The ground-state spin of Fe₆ as a sulfide-bridged octahedron

Sites 1, 2, 4, 5, 6 are Fe³⁺ (s = 5/2); site 3 is Fe²⁺ (s = 2). H = Σ J Sᵢ·Sⱼ over 12 bonds (model values, cm⁻¹):
J = 400 on 1–2, 1–5, 1–6, 2–4, 2–6, 4–5, 4–6, 5–6
J = 200 on 1–3, 2–3, 3–4, 3–5
Without diagonalizing, which total spin from 1/2 to 29/2 has the least energy E(S)? M is the total Sᶻ.

Bounds are rounded outwards (lower ones down, upper ones up) unless marked “about”. Differences and the percentage come from the printed bounds.

Lieb–Mattis fails on the loop 1–2–3–1, with its 3 antiferromagnetic bonds. A best collinear state turns 2, 5 down and frustrates 1–3, 1–6, 3–4, 4–6, for an energy −24000 + 2×7000 = −10000 and |M| = 9/2. Others tie with it at |M| = 1/2.

S(A) sums the spins on the sites A, and a ⊗ b → c gives the sizes of two spins and of their sum. In a coupled state Sᵢ acts as gᵢS(A) (projection theorem), with g = 1 at first. Joining A to B adds the energy K times the product S(A)·S(B), where K = Σ J gᵢgⱼ over the bonds between them:
  Align S(1,4) to 5: g = 1/2.
  Align S(2,5) to 5: g = 1/2.
  Align S(3,6) to 9/2: g = 4/9 for s = 2 and 5/9 for s = 5/2.
  S(1,4) with S(2,5), 5 ⊗ 5 → 4: product (20 − 30 − 30)/2 = −20, K = 4×400×(1/2)×(1/2) = 400, energy −8000; g scales by 1/2 and 1/2.
  S(1,2,4,5) with S(3,6), 4 ⊗ 9/2 → 1/2: product (0.75 − 20 − 24.75)/2 = −22, K = 4×200×(1/4)×(4/9) + 4×400×(1/4)×(5/9) = 2800/9, energy −61600/9.
So min E ≤ −8000 − 61600/9 = −133600/9, with S = 1/2. A matrix-product state certifies E(1/2) ≤ −14863. Any sector with a lower bound above that is out.

Split H − 1600M into solvable pieces, whose minima add up to a lower bound. M′ is a piece's own M:
  50 S(1,2,3)² − 300M′ is least at spin 2: 50×6 − 300×2 = −300; likewise S(1,3,5)², S(2,3,4)² and S(3,4,5)²
  100 S(1,2,6)² − 400M′ is least at spin 3/2: 100×3.75 − 400×(3/2) = −225; likewise S(1,5,6)², S(2,4,6)² and S(4,5,6)²
  100 S(1,4)·S(2,5) − 200M′ is least at 5 ⊗ 5 → 1: 100×(−29) − 200×1 = −3100
Bonds in several pieces get their full J: 200 + 2×100 = 400 on 1–2; 2×100 = 200 on 1–3; 2×200 = 400 on 1–6 (and bonds equivalent by symmetry). The pieces' fields total 2×400 + 2×300 + 200 = 1600 on 1, 2, 4, 5; 4×300 = 1200 on 3; 4×400 = 1600 on 6. The field missing on single spins costs at most 400×2 = 800. Subtract the squares' s(s+1) terms, 15200. The sum is −4×300 − 4×225 − 3100 − 800 − 15200 = −21200, so at M = S, E(S) ≥ −21200 + 1600S. That reaches −14863 at S ≈ 3.96, and excludes S ≥ 9/2.

A moment bound minimizes ⟨H⟩ requiring only ⟨O†O⟩ ≥ 0 for spin polynomials O of a given degree (at degree 3, scalars and vectors on connected sites), and that S² acts as S(S+1) in the moments used. Optimality adds two facts about a sector's lowest state: ⟨[H, Sᵢ·Sⱼ×Sₖ]⟩ = 0, and ⟨[O, [H, O]]⟩ ≥ 0 for O = Σ c Sᵢ·Sⱼ. Certified bounds on E(S) (costs are for S = 1/2), with a dash where one wasn't run:
S | multiplets | degree 1 (5 moments, <0.1 s) ≥ | degree 2 (33, <0.1 s) ≥ | + optimality (33, 0.1 s) ≥ | + degree 3 (150, 1 s) ≥ | trial ≤
1/2 | 195 | −17474 | −14864 | −14864 | −14864 | −14863
3/2 | 360 | −17398 | −14780 | −14780 | −14777 | −14776
5/2 | 475 | −16899 | −14272 | – | – | –
7/2 | 530 | −15994 | −13344 | – | – | –
The spins not listed are already excluded.

Degree 1 removes none; degree 2 removes S = 3/2, 5/2 and 7/2. E(1/2) is enclosed to 1 cm⁻¹ (0.0067% of 14863). So the ground state has S = 1/2. The lowest level of another spin lies between −14777 + 14863 = 86 and −14776 + 14864 = 88 cm⁻¹ higher. In H − hM, no higher spin crosses before h = 86 cm⁻¹, about 92 T at g = 2 (0.9337 cm⁻¹ per tesla).

Uncertified, symmetrized ⟨Sᵢ·Sⱼ⟩ at S = 1/2 in the last relaxation (trial state in brackets), for one bond of each symmetry class: −5.00 (−5.00) on 1–2, −2.39 (−2.39) on 1–3, −3.10 (−3.10) on 1–6.